11 repelling beads joined by 13 springs

Classical beads a to k move in a plane. Each of the springs ab, bc, bg, bj, cd, ck, de, dk, ef, eh, ei, fg, ij has the energy r²/2, and each of the 55 pairs of beads adds 1/r, r being their distance. Springs can cross. Enclose the lowest energy E₀.

Bounds are rounded outwards (lower ones down, upper ones up), the best c down, and energies in other dimensions up. Unless stated otherwise, gaps come from the printed bounds.

For any w > 0, 1/r ≥ m(w) − wr²/2 with m = (3/2)w^(1/3), and equality at w = 1/r³. Giving each pair a weight w leaves Σ m(w) plus a quadratic form in the positions, with the matrix Ω = L − L(w), where L is the springs' graph Laplacian and L(w) that of the weights. So Ω ⪰ 0 proves E₀ ≥ Σ m(w).

Equal weights. The degrees are 1, 4, 3, 3, 4, 2, 2, 1, 2, 2, 2, and det(λ − L) = λ(λ − 1)²(λ − 3)(λ³ − 9λ² + 22λ − 11)(λ⁴ − 12λ³ + 47λ² − 67λ + 25). Its lowest nonzero root, 0.5685, must cover the eigenvalue 11w of L(w), so w = 0.05168 (rounded down) and E₀ ≥ 30.72.

Paths. There are 13, 20, 19, 2, 1 pairs at graph distances D = 1, 2, 3, 4, 5. Try w = c/D³. By Cauchy–Schwarz a pair's r² is at most D times the sum of r² along a shortest path, so it loads each spring there by c/D², shared equally among such paths. The loads, divided by c, are
bc de: 1 + 5/4 + (19/3)/9 + (2/3)/16 + (1/3)/25 = 3.0087
bg bj ef ei: 1 + 4/4 + (13/3)/9 + (2/3)/16 + (1/3)/25 = 2.5365
ab eh: 1 + 3/4 + 4/9 + 1/16 + 1/25 = 2.2969
cd fg ij: 1 + 2/4 + (13/3)/9 + (2/3)/16 + (1/3)/25 = 2.0365
ck dk: 1 + 1/4 + 3/9 = 1.5833
Loads up to 1 keep Ω ⪰ 0, so c ≈ 0.3324. The unrounded c gives m ≈ 1.0390, 0.5195, 0.3463, 0.2598, 0.2078 and E₀ ≥ 31.20. Testing Ω directly allows c = 0.4804, for 35.28.

Free weights. E is convex in the Gram matrix of the beads, so its minimum in 10 dimensions is easy to find, and its unrounded distances give the best w, here rounded down.
pairs | D | r | w | m | r in 2D
ab eh | 1 | 1.346 | 0.409 | 1.1134 | 1.33
bc de | 1 | 1.610 | 0.239 | 0.9309 | 1.80
bg bj ef ei | 1 | 1.444 | 0.332 | 1.0387 | 1.00–1.68
cd | 1 | 1.226 | 0.543 | 1.2237 | 1.34
ck dk | 1 | 1.149 | 0.658 | 1.3047 | 1.16
fg ij | 1 | 1.301 | 0.454 | 1.1529 | 1.15–1.47
ac dh | 2 | 2.581 | 0.0581 | 0.5810 | 2.76
ag aj fh hi | 2 | 2.375 | 0.0746 | 0.6314 | 2.32–2.56
bd ce | 2 | 2.430 | 0.0697 | 0.6173 | 2.73
bf bi eg ej | 2 | 2.366 | 0.0755 | 0.6340 | 2.15–2.73
bk ek | 2 | 2.757 | 0.0477 | 0.5440 | 2.95
cg cj df di | 2 | 2.372 | 0.0749 | 0.6323 | 1.63–3.01
fi gj | 2 | 2.115 | 0.105 | 0.7077 | 1.39
ad ch | 3 | 3.642 | 0.0206 | 0.4112 | 3.92
af ai gh hj | 3 | 3.556 | 0.0222 | 0.4216 | 3.47–3.88
ak hk | 3 | 3.675 | 0.0201 | 0.4078 | 3.88
be | 3 | 2.700 | 0.0508 | 0.5555 | 3.15
cf ci dg dj | 3 | 2.687 | 0.0515 | 0.5581 | 2.05–3.32
fj gi | 3 | 2.483 | 0.0653 | 0.6040 | 1.90
fk gk ik jk | 3 | 3.335 | 0.0269 | 0.4494 | 2.64–4.02
ae bh | 4 | 4.044 | 0.0151 | 0.3708 | 4.47
ah | 5 | 5.385 | 0.0064 | 0.2785 | 5.79
Ω has the diagonal 0.277, 2.354, 1.159, 1.159, 2.354, 0.718, 0.718, 0.277, 0.718, 0.718, 0.441, and exact elimination finds only the positive pivots 0.277, 1.09, 0.775, 0.944, 1.79, 0.465, 0.01, 0.01, 0.007, 0.0006. So E₀ ≥ 37.01. Weights of 14 digits (<0.01 s) give 37.02, and with the best of 150 descents in 2D,
37.02 ≤ E₀ ≤ 38.34.

Relative to the upper bound, the gap is 20% with equal weights, 19% with paths, 8.0% with the best c and 3.4% with free weights. The relaxed optimum spans 3 dimensions (numerically), with Σx² = 20.6, 11.3, 4.47 along its principal axes. The trial has Σx² = 24.4, 14.8. Of the gap, from unrounded values, 5.4% is the quadratic form Ω, and the tangents lose 94.6%, led by the rows of bg (23.2%), cg (18.4%) and fi (17.2%). The best energies found in 1D (49.73) and in 3D (37.03) obey the same bound.